Seven quantum particles joined as a network of 10 bonds: bounds from springs

Seven distinguishable particles of mass 1 move in the three-dimensional continuum at zero total momentum. They are bonded along 12, 13, 14, 15, 26, 36, 45, 46, 57, 67, and H = Σpᵢ²/2mᵢ + Σ_bonds v(r), with ħ = 1. Bound the ground-state energy E for v = √r and v = r.

Bounds are rounded outwards (lower ones down, upper ones up), and the constants in their formulas in the safe direction. Percentages come from the printed numbers.

If the kinetic energy is at least Σap², with each p conjugate to its bond, then E is at least the sum of the lowest levels e(a) of ap² + v. The naive split divides each particle's 1/2m equally among its bonds. Any springs kr²/2 on the bonds give a split that wastes nothing: if their ground state has ⟨r²⟩ = (3/2)D on a bond, then a = kD²/2 and p = Σₗ⟨rₗ·r⟩pₗ/⟨r²⟩ (optimized Hall–Post). In the tables D, a and e are rounded down in turn, and sums count each bond of a row. For k = 1 the normal modes' z = ω² solve (z − 2)(z⁵ − 18z⁴ + 123z³ − 396z² + 597z − 336) = 0, and are 1.50, 2, 2.24, 3.47, 4.92, 5.87, so Σω = ΣD ≈ 10.64.
bonds | naive a | D | a
12, 13 | 1/8 + 1/4 = 3/8 | 1.092404 | 0.596673
14 | 1/8 + 1/6 = 7/24 | 0.982746 | 0.482894
15 | 1/8 + 1/6 = 7/24 | 1.005752 | 0.505768
26, 36 | 1/4 + 1/8 = 3/8 | 1.091808 | 0.596022
45 | 1/6 + 1/6 = 1/3 | 1.028606 | 0.529015
46 | 1/6 + 1/8 = 7/24 | 1.012170 | 0.512244
57 | 1/6 + 1/4 = 5/12 | 1.132718 | 0.641525
67 | 1/8 + 1/4 = 3/8 | 1.108077 | 0.613917

For v = √r, scaling gives e(a) ≥ 1.83339 a^(1/5). The best springs obey k ∝ 1/D^(3/4), solved by iteration (0.07 s) and rounded.
bond | naive e | e at k = 1 | tuned k | D | a | e
12 (×2) | 1.506 | 1.65349 | 0.9 | 1.14565 | 0.59063 | 1.65012
14 | 1.432 | 1.58498 | 1 | 0.99568 | 0.49568 | 1.59329
15 | 1.432 | 1.59972 | 0.98 | 1.02694 | 0.51675 | 1.60661
26 (×2) | 1.506 | 1.65313 | 0.9 | 1.14749 | 0.59252 | 1.65118
45 | 1.471 | 1.61416 | 0.96 | 1.05016 | 0.52936 | 1.61437
46 | 1.432 | 1.60380 | 0.97 | 1.03787 | 0.52242 | 1.61012
57 | 1.538 | 1.67763 | 0.87 | 1.20203 | 0.62852 | 1.67077
67 | 1.506 | 1.66294 | 0.88 | 1.17475 | 0.60721 | 1.65929
Summing over bonds gives E ≥ 14.835 (naive), 16.35647 (k = 1) and 16.35705 (tuned k). Parabolas α + 0.204 kr²/2 that touch v lie above it, so envelope theory gives Σα + (3/2)Σω ≤ 10.380 + 15.337 × √0.204, and E ≤ 17.308. A Gaussian with variances sD has ⟨H⟩ ≤ 3.8341/s + 12.647 s^(1/4), so E ≤ 16.431 at s = 1.17. Write it as exp(−ρ²/4s). Any function of this hyperradius ρ sees at most −0.85203∇² + 6.2049 √ρ in 18 dimensions, the operator that reproduces those terms, so E ≤ 16.416.
Thus 16.35705 ≤ E ≤ 16.416. Relative to the best upper bound, the three splits fall short by 9.6%, 0.36% and 0.36%, and the envelope misses by 5.4%. Tuning the springs closes under 1% of the gap left at k = 1.

For v = r, scaling gives e(a) ≥ 2.3381 a^(1/3). The best springs obey k ∝ 1/√D, solved by iteration (0.07 s) and rounded.
bond | naive e | e at k = 1 | tuned k | D | a | e
12 (×2) | 1.686 | 1.96837 | 0.94 | 1.123373 | 0.593124 | 1.96446
14 | 1.550 | 1.83434 | 1 | 0.990156 | 0.490204 | 1.84355
15 | 1.550 | 1.86285 | 0.99 | 1.017493 | 0.512469 | 1.87105
26 (×2) | 1.686 | 1.96766 | 0.94 | 1.124212 | 0.594010 | 1.96544
45 | 1.621 | 1.89097 | 0.98 | 1.040193 | 0.530180 | 1.89236
46 | 1.550 | 1.87077 | 0.98 | 1.027591 | 0.517412 | 1.87704
57 | 1.746 | 2.01651 | 0.92 | 1.173143 | 0.633081 | 2.00762
67 | 1.686 | 1.98716 | 0.93 | 1.145996 | 0.610687 | 1.98366
Summing over bonds gives E ≥ 16.447 (naive), 19.33466 (k = 1) and 19.33508 (tuned k). Parabolas α + 0.767 kr²/2 that touch v lie above it, so envelope theory gives Σα + (3/2)Σω ≤ 6.825 + 15.592 × √0.767, and E ≤ 20.481. A Gaussian with variances sD has ⟨H⟩ ≤ 3.89792/s + 16.6461 √s, so E ≤ 19.391 at s = 0.603. Functions of its hyperradius see at most −0.866205∇² + 3.97837 ρ in 18 dimensions, so E ≤ 19.379.
Thus 19.33508 ≤ E ≤ 19.379. Relative to the best upper bound, the three splits fall short by 15%, 0.23% and 0.23%, and the envelope misses by 5.7%. Tuning the springs closes under 1% of the gap left at k = 1.